An electron on a dipole of charges ±1 at a separation of 4 in a magnetic field of 1.5, m = −1: finding a lower bound with a short, complete proof

An electron moves around two fixed point charges on the z axis: A, of charge 1, at z = −2, and B, of charge −1, at z = 2. Its distances are a from A, b from B and ρ from the axis. A magnetic field of strength 1.5 is parallel to z. In the symmetric gauge, and with spin left out, it adds 1.5²/8 times the squared distance from the axis, and 1.5/2 times the angular momentum about it. E is the lowest level with angular momentum −1 about the z axis. In atomic units, without the constant Coulomb energy between A and B,
  H = −∇²/2 + V, with V = −1/a + 1/b − 3/4 + 9ρ²/32.
A large variational calculation gives a computed E, which guides the searches but is not used in the proofs. The task is to prove a lower bound without a basis set, and to find an upper bound.

Use the prolate spheroidal coordinates λ = (a + b)/4 and μ = (a − b)/4, and let p = λ² − μ², so that λ ≥ 1, −1 ≤ μ ≤ 1 and V = 9(1 − μ²)(λ² − 1)/8 − 3/4 + μ/p. The lowest state is unique and has no nodes beyond those that its symmetry forces, so it is χ times a function of λ and μ, where χ = x − iy. As ∇²χ = 0, ∇²(χf) = χΔf, where Δf = ∇²f + 2∇χ·∇f/χ. Then
  |∇λ|² = (λ² − 1)/(4p), |∇μ|² = (1 − μ²)/(4p), ∇λ·∇μ = 0, Δλ = λ/p, Δμ = −μ/p.

The local energy of φ = χ exp(−S) is
  W = Hφ/φ = V + ΔS/2 − |∇S|²/2.
For any state ψ of this form, integration by parts gives ⟨ψ|H − W|ψ⟩ = ∫|∇ψ − ψ∇φ/φ|²/2 ≥ 0, so E ≥ inf W (Barta's inequality). Here S must be finite inside the region. It may have cusps, but no kink across a surface, which would add a delta function to W. To be checked by hand, the proof must be short, so allow at most 25 terms in the numerator of W minus a constant, as one fraction in λ and μ. Limits are for ε → 0⁺. Proved bounds are rounded outwards.

A beam search adds simple terms to S one at a time, within that limit, with constants sized from the variational calculation. At each step it keeps up to three forms of S, judged by their gap to the computed E and the length of the numerator, and in all it tries about 90. The steps below retrace the start of the winning form, and show in hindsight that all but the last fall short of the final bound. Each new term is compared with others that are picked afterwards, from those that do clearly worse, or from the best few of those that are too long for the search.

Start with S = αλ + βμ, for which
  W = −α²(λ² − 1)/(8p) − β²(1 − μ²)/(8p) + 9(1 − μ²)(λ² − 1)/8 − 3/4 + αλ/(2p) + (2 − β)μ/(2p).
A search over simple configurations finds one that bounds inf W from above.
  At λ = 1/ε + 1, μ = −1 (far away, on the axis, on the side of A), W tends to W₁ = −α²/8 − 3/4.
So inf W ≤ W₁ = −3/4 − α²/8. Whatever the coefficients, that is at most −0.7.

Some candidates for a term γf, with all the coefficients optimized (computed):
  f | terms in the numerator | best γ | inf W
  μ⁵ | 14 | no gain (meaning under about 1% of what is left to gain)
  μ/λ | 16 | 0.53 | −0.77
  ln(1 + λ + μ) | 31 | 1.2 | −0.75
  ln(1 + λ) | 16 | 2.0 | −0.75
  (1 − μ²)(λ² − 1) | 15 | 1.2 | 0.33
  ln(2 + λ²) | 19 | 1.5 | −0.75
  λμ³ | 17 | no gain
Another candidate within the limit, λ(1 − μ²)(λ² − 1)/(1 + λ), does better at this step. But the winning form has f = (1 − μ²)(λ² − 1), for which Δf = 2, so that S = αλ + βμ + γ(1 − μ²)(λ² − 1).
The winning form has two more terms, λ(1 − μ²)(λ² − 1)/(1 + λ) and μ⁴, which raise inf W to about 0.396 (computed). But no short proof is found beyond this step, so stop here.
This step's optimum has α ≈ 0.907, β ≈ 1.15 and γ ≈ 1.19. To leave room to round the coefficients, aim for E ≥ 0.32. The best bound proved along the way is E ≥ 0.39, with S = 13λ/12 + 5μ/3 + (1 − μ²)(λ² − 1)/2 + 11λ(1 − μ²)(λ² − 1)/(12(1 + λ)) + μ⁴/6, but its proof is not short enough to check by hand.

Round the coefficients to fractions one at a time, optimizing the rest again. Repeat with larger denominators, and keep the shortest proof found. With S = 3λ/4 + 5μ/4 + 5(1 − μ²)(λ² − 1)/4,
  ∂S/∂λ = 3/4 + 5λ(1 − μ²)/2
  ∂S/∂μ = 5/4 − 5μ(λ² − 1)/2
  ΔS = (3λ − 5μ + 10λ² − 10μ²)/(4p)
Multiply W − 0.32 by D = 3200(λ² − μ²), which is positive, one part at a time:
  D(V − 0.32) = 3200μ − 7024λ² + 7024μ² + 3600λ⁴ − 3600μ⁴ − 3600λ⁴μ² + 3600λ²μ⁴
  DΔS/2 = 1200λ − 2000μ + 4000λ² − 4000μ²
  D|∇S|²/2 = 25(3 + 10λ − 10λμ²)²(λ² − 1) + 625(1 + 2μ − 2λ²μ)²(1 − μ²)
    = 400 − 1500λ + 2500μ − 2275λ² + 1875μ² + 1500λ³ − 2500λ²μ + 1500λμ² − 2500μ³ + 2500λ⁴ − 2500μ⁴ − 1500λ³μ² + 2500λ²μ³ − 2500λ⁴μ² + 2500λ²μ⁴
  N = D(W − 0.32) = −400 + 2700λ − 1300μ − 749λ² + 1149μ² − 1500λ³ + 2500λ²μ − 1500λμ² + 2500μ³ + 1100λ⁴ − 1100μ⁴ + 1500λ³μ² − 2500λ²μ³ − 1100λ⁴μ² + 1100λ²μ⁴
Put λ = 1 + w and μ = 2v − 1, with 0 ≤ v ≤ 1 and w ≥ 0. Then
  N = 2204v + 1902w + 196v² − 32000vw + 351w² + 107200v²w − 10400vw² − 110400v³w + 48000v²w² + 11600vw³ + 35200v⁴w − 55200v³w² − 11600v²w³ + 4400vw⁴ + 17600v⁴w² − 4400v²w⁴
Rounding each coefficient down gives N ≥ Q, where
  Q = 2200v + 1900w + 196v² − 32000vw + 351w² + 107000v²w − 10400vw² − 111000v³w + 48000v²w² + 11600vw³ + 35200v⁴w − 55200v³w² − 11600v²w³ + 4400vw⁴ + 17600v⁴w² − 4400v²w⁴
    = 10w(1 − 7v + 6v²)²(95 + 24w) + (1 − 7v)²(1 − v)(97v + 1440w + 222w²)/2 + v(1 − 2w)²(1 − v)(4303 + 6140v + 7390w + 1590w²)/2 + 230w(1 − 6v)²(1 − v) + 10vw²(1 − v)²(870v + 61w²) + 610vw⁴(1 − v²) + 5v² + vw + 29v³/2 + 19v²w + 4vw² + 4753v⁴/2 + 80v³w + 8v²w² + 1000v⁴w + 79v³w² + 260v⁴w²
In the final forms, every term is a product of squares and of factors that are nonnegative in the allowed ranges, so W ≥ 0.32 everywhere, and E ≥ 0.32.

For an upper bound, try ψ = χP exp(−S), with S = αλ and P a polynomial. With the parameters optimized (computed), a constant polynomial gives 0.894. Add up to three more terms, one at a time, for as long as each closes at least 5% of the gap to the computed E and leaves the working short.
For the first of them, 11 candidates are tried. The best, and a few of those that do clearly worse, would give:
  λμ²: 0.886
  λ²: 0.870
  λμ: 0.686
Keep λμ.
The other 10 are tried for the next term, and are listed in the same way:
  μ²: 0.632
  μ: 0.686
  λ²μ²: 0.594
  λ²: 0.686
Keep λ²μ².
The other nine are tried for the next term, and are listed in the same way:
  μ⁴: 0.592
  λ³: 0.585
  λμ²: 0.589
  λ²: 0.588
  λ: 0.591
Keep λ³.

Take S = 15λ/4 and P = 10 − 16λμ + 12λ²μ² − λ³. By the variational principle E ≤ ⟨WP² + |∇P|²/2⟩/⟨P²⟩, where ⟨X⟩ is the mean of X with weight |χ|² exp(−2S). Here
  W = V + ΔS/2 − |∇S|²/2 = 225/(128p) − 15/8 + 15λ/(8p) + μ/p − 225λ²/(128p) + 9λ²/8 + 9μ²/8 − 9λ²μ²/8
  P² = 100 − 320λμ − 20λ³ + 496λ²μ² + 32λ⁴μ + λ⁶ − 384λ³μ³ − 24λ⁵μ² + 144λ⁴μ⁴
  |∇P|²/2 = (16λ²(8 − 3μ − 18μ⁴) − 128μ² + 24λ³(3μ² − 16μ) − 1.5λ⁴(3 − 32μ − 192μ²) + 384λμ³ + 4.5λ⁶ − 72λ⁵μ²)/(4p)
The volume element times |χ|² is proportional to (1 − μ²)(λ² − 1)(λ² − μ²), with μ from −1 to 1 and λ from 1 to ∞. Every integrand is then a polynomial times exp(−kλ), and the integrals Aₙ of λⁿ exp(−kλ) obey Aₙ = A₀ + nAₙ₋₁/k.
With the exact means, ⟨P²⟩ ≈ 232.50 and ⟨WP² + |∇P|²/2⟩ ≈ 136.46, which proves E ≤ 0.587.

Together, 0.32 ≤ E ≤ 0.587, a window of 0.267. The continuum for this symmetry starts at 0.75, so the state is bound.